Anharmonic zero-point energy of FNO

In dimensionless normal coordinates q ∈ ℝ³, without rotational and Coriolis terms, model FNO by H = Σωᵢ(pᵢ² + qᵢ²)/2 + V₃ + V₄ + 0.04Σqᵢ⁶, with pᵢ = −i∂ᵢ. In cm⁻¹, ω₁ = 1946 (N–O stretch), ω₂ = 788 (mixed) and ω₃ = 526 (N–F stretch), and

V₃ = −121q₁³ + 56q₁²q₂ + 28q₁²q₃ + 39q₁q₂² − 66q₁q₂q₃ − 12q₁q₃² − 27q₂³ − 35q₂²q₃ − 28q₃³,
V₄ = 9.3q₁⁴ − 7.9q₁³q₂ − 15q₁²q₂² + 14q₁²q₂q₃ + 0.37q₁²q₃² + 5.8q₁q₂³ + 0.77q₂⁴ + 4.6q₂²q₃² + 2.4q₃⁴.

These are the leading terms, rounded, of a fit to B3LYP/def2-TZVPP gradients, and the sextic wall is added by hand. Bound the lowest eigenvalue E. All claims are about this model, not about experiment.

Bounds, including any figure marked "at least", are rounded outwards (lower ones down, upper ones up), and the threshold for t is rounded up. Widths and percentages come from the printed numbers.

The wall is needed. Without it, the potential along q = t(1, −1, 0) is 1367t² − 111t³ − 2.83t⁴, negative beyond t = 9.85, so a wave packet moved out there has arbitrarily low energy.

The harmonic ground state has energy 1630, plus ¾(9.3 + 0.77 + 2.4) + ¼(−15 + 0.37 + 4.6) = 6.845 from V₄ and 0.225 from the wall. So E ≤ 1637.07. At second order, V₃'s mean slopes lower this by 168²/3892 + 12.5²/1576 + 45.5²/1052 = 9.32, and its three-quantum states by 3.13 (1.88 from q₁³). The result, 1624.62, is no bound.

For polynomials Wᵢ(q), ‖(∂ᵢ + Wᵢ)ψ‖² ≥ 0 says that pᵢ² ≥ ∂ᵢWᵢ − Wᵢ². So E ≥ L if the potential plus Σωᵢ(∂ᵢWᵢ − Wᵢ²)/2 − L is a sum of squares. A semidefinite program finds W and a Gram matrix of size 20, which are then made exact and checked. The slack is the distance from L to the best upper bound, 1624.887, relative to the 12.2 by which the harmonic state lies above that.

terms in Wᵢ | coefficients | L | slack | time
linear | 12 | 1092.6 | 4360% | 200 ms
linear, and qᵢ², qᵢ³ | 18 | 1538.4 | 709% | 100 ms
any quadratic (without qᵢ³) | 30 | 1365.9 | 2120% | 200 ms
cubic in qᵢ and one other mode | 48 | 1599.4 | 209% | 200 ms
any cubic | 60 | 1624.11 | 6.4% | 200 ms

Ritz's method gives E ≤ 1627.90 with up to 2 quanta (10 states), 1624.899 with up to 4 quanta (35 states), 1624.888 with up to 6 quanta (84 states) and 1624.887 with up to 14 quanta (680 states).

The last certificate's largest terms are

W₁ ≈ 0.999q₁ − 0.062q₁² − 0.058 + 0.025q₁q₂ − 0.019q₂q₃
W₂ ≈ 0.998q₂ − 0.034q₂² − 0.033q₂q₃ + 0.025q₁q₂ − 0.021q₁q₃
W₃ ≈ 1.002q₃ − 0.055 − 0.052q₃² − 0.022q₁q₂ − 0.016q₂²

To first order, −121q₁³ calls for 3·(−121)/5838 = −0.062 as the coefficient of q₁² in W₁; the optimum has −0.062. The dual program is a relaxation: it minimizes the energy over moments of q that obey just these inequalities. The next table gives the fall in L when one Wᵢ alone is kept linear, and uncertified moments for linear W / cubic W / the best Ritz state.

mode | loss | ⟨q⟩ | ⟨q²⟩ | ⟨q⁴⟩
1 (1946) | 250 | 0.053 / 0.086 / 0.086 | 0.774 / 0.514 / 0.513 | 69.83 / 0.66 / 0.80
2 (788) | 66 | 0.012 / 0.016 / 0.016 | 0.823 / 0.505 / 0.505 | 53.41 / 0.77 / 0.77
3 (526) | 33 | 0.035 / 0.084 / 0.084 | 0.636 / 0.509 / 0.508 | 13.19 / 0.73 / 0.78

Of the first row's slack, the second row (one-mode terms) removes 84%, and the fourth (those and pairs of modes) 95%. For this model of FNO, 1624.11 ≤ E ≤ 1624.887, a width of 0.048% of E. The harmonic value 1630 is too high by at least 5.1, and the second-order one is not excluded. With the wall raised from 0.04, the same methods give [1624.72, 1625.38] (width 0.66) at 0.12 and [1625.8, 1627.1] (width 1.3) at 0.4.

Gaps and ratios use the printed bounds unless stated. Intermediate decimals and uncertified values are each rounded from full precision. The final lower bound is the row 'any cubic', and needs its whole certificate, not just the terms printed.